Testing seven moments of four fermion modes

The c are fermion operators, and n = c†c. Does any state have these means?
  (a) ⟨n₁⟩ = 0.4, ⟨n₄⟩ = 0.2, ⟨n₁n₃⟩ = 0.1, ⟨n₂n₄⟩ = 0.1, ⟨c†₁c₃⟩ = −0.5, ⟨c†₂c₄⟩ = −0.3, ⟨c†₁c†₂c₄c₃⟩ = 0.1
  (b) ⟨n₁⟩ = 0.2, ⟨n₄⟩ = 0.9, ⟨n₁n₃⟩ = 0.05, ⟨n₂n₄⟩ = 0.5, ⟨c†₁c₃⟩ = −0.35, ⟨c†₂c₄⟩ = 0.25, ⟨c†₁c†₂c₄c₃⟩ = 0.1
  (c) ⟨n₁⟩ = 0.9, ⟨n₄⟩ = 0.75, ⟨n₁n₃⟩ = 0.35, ⟨n₂n₄⟩ = 0.55, ⟨c†₁c₃⟩ = 0.05, ⟨c†₂c₄⟩ = 0.4, ⟨c†₁c†₂c₄c₃⟩ = −0.2
  (d) ⟨n₁⟩ = 1, ⟨n₄⟩ = 0.4, ⟨n₁n₃⟩ = 0.86, ⟨n₂n₄⟩ = 0.16, ⟨c†₁c₃⟩ = 0.3, ⟨c†₂c₄⟩ = 0.1, ⟨c†₁c†₂c₄c₃⟩ = 0.16

(a) For A = x₁ + x₂·c†₂c₄ + x₃·c†₃c₁ with real x, every state has ⟨A†A⟩ = xᵀMx ≥ 0 (the G condition). Here Mᵢⱼ is the real part of ⟨Oᵢ†Oⱼ⟩, for the operators O in A. The given means are real, so the adjoint of each operator has the same mean:
  M₁₁ = 1; M₁₂ = ⟨c†₂c₄⟩; M₁₃ = ⟨c†₁c₃⟩
  M₂₂ = ⟨n₄⟩ − ⟨n₂n₄⟩; M₂₃ = ⟨c†₁c†₂c₄c₃⟩
  M₃₃ = ⟨n₁⟩ − ⟨n₁n₃⟩
With the given numbers, M = [[1, −0.3, −0.5], [−0.3, 0.1, 0.1], [−0.5, 0.1, 0.3]]. No principal 2 × 2 minor is negative. Completing squares,
  10xᵀMx = (−3x₁ + x₂ + x₃)² + (x₁ − 2x₃)² − 2x₃².

The squared forms are independent, so a negative coefficient makes xᵀMx negative for some x, and no state has these means. For example, A = 1 + 2c†₂c₄ + c†₃c₁ demands 1 + ⟨n₁⟩ + 4⟨n₄⟩ + 2⟨c†₁c₃⟩ + 4⟨c†₂c₄⟩ − ⟨n₁n₃⟩ − 4⟨n₂n₄⟩ + 4⟨c†₁c†₂c₄c₃⟩ ≥ 0, but 1 + 0.4 + 4·0.2 + 2·(−0.5) + 4·(−0.3) − 0.1 − 4·0.1 + 4·0.1 = −0.1.

(b) With the given numbers, M = [[1, 0.25, −0.35], [0.25, 0.4, 0.1], [−0.35, 0.1, 0.15]]. Completing squares,
  20xᵀMx = (1/3)(−7x₁ + 2x₂ + 3x₃)² + (1/33)(11x₁ + 29x₂)² − (207/11)x₂².

No state has these means: A = 1 − c†₂c₄ + 2c†₃c₁ demands 1 + 4⟨n₁⟩ + ⟨n₄⟩ + 4⟨c†₁c₃⟩ − 2⟨c†₂c₄⟩ − 4⟨n₁n₃⟩ − ⟨n₂n₄⟩ − 4⟨c†₁c†₂c₄c₃⟩ ≥ 0, but 1 + 4·0.2 + 0.9 + 4·(−0.35) − 2·0.25 − 4·0.05 − 0.5 − 4·0.1 = −0.3.

(c) With the given numbers, M = [[1, 0.4, 0.05], [0.4, 0.2, −0.2], [0.05, −0.2, 0.55]]. Completing squares,
  20xᵀMx = 4(2x₁ + x₂ − x₃)² + (1/4)(4x₁ + 9x₃)² − (53/4)x₃².

No state has these means: A = 1 − 2c†₂c₄ − c†₃c₁ demands 1 + ⟨n₁⟩ + 4⟨n₄⟩ − 2⟨c†₁c₃⟩ − 4⟨c†₂c₄⟩ − ⟨n₁n₃⟩ − 4⟨n₂n₄⟩ + 4⟨c†₁c†₂c₄c₃⟩ ≥ 0, but 1 + 0.9 + 4·0.75 − 2·0.05 − 4·0.4 − 0.35 − 4·0.55 + 4·(−0.2) = −0.15.

(d) With the given numbers, M = [[1, 0.1, 0.3], [0.1, 0.24, 0.16], [0.3, 0.16, 0.14]]. Completing squares,
  50xᵀMx = (1/7)(15x₁ + 8x₂ + 7x₃)² + (5/28)(−17x₁ + 4x₂)² − (135/4)x₁².

No state has these means: A = 1 + 2c†₂c₄ − 3c†₃c₁ demands 1 + 9⟨n₁⟩ + 4⟨n₄⟩ − 6⟨c†₁c₃⟩ + 4⟨c†₂c₄⟩ − 9⟨n₁n₃⟩ − 4⟨n₂n₄⟩ − 12⟨c†₁c†₂c₄c₃⟩ ≥ 0, but 1 + 9 + 4·0.4 − 6·0.3 + 4·0.1 − 9·0.86 − 4·0.16 − 12·0.16 = −0.1.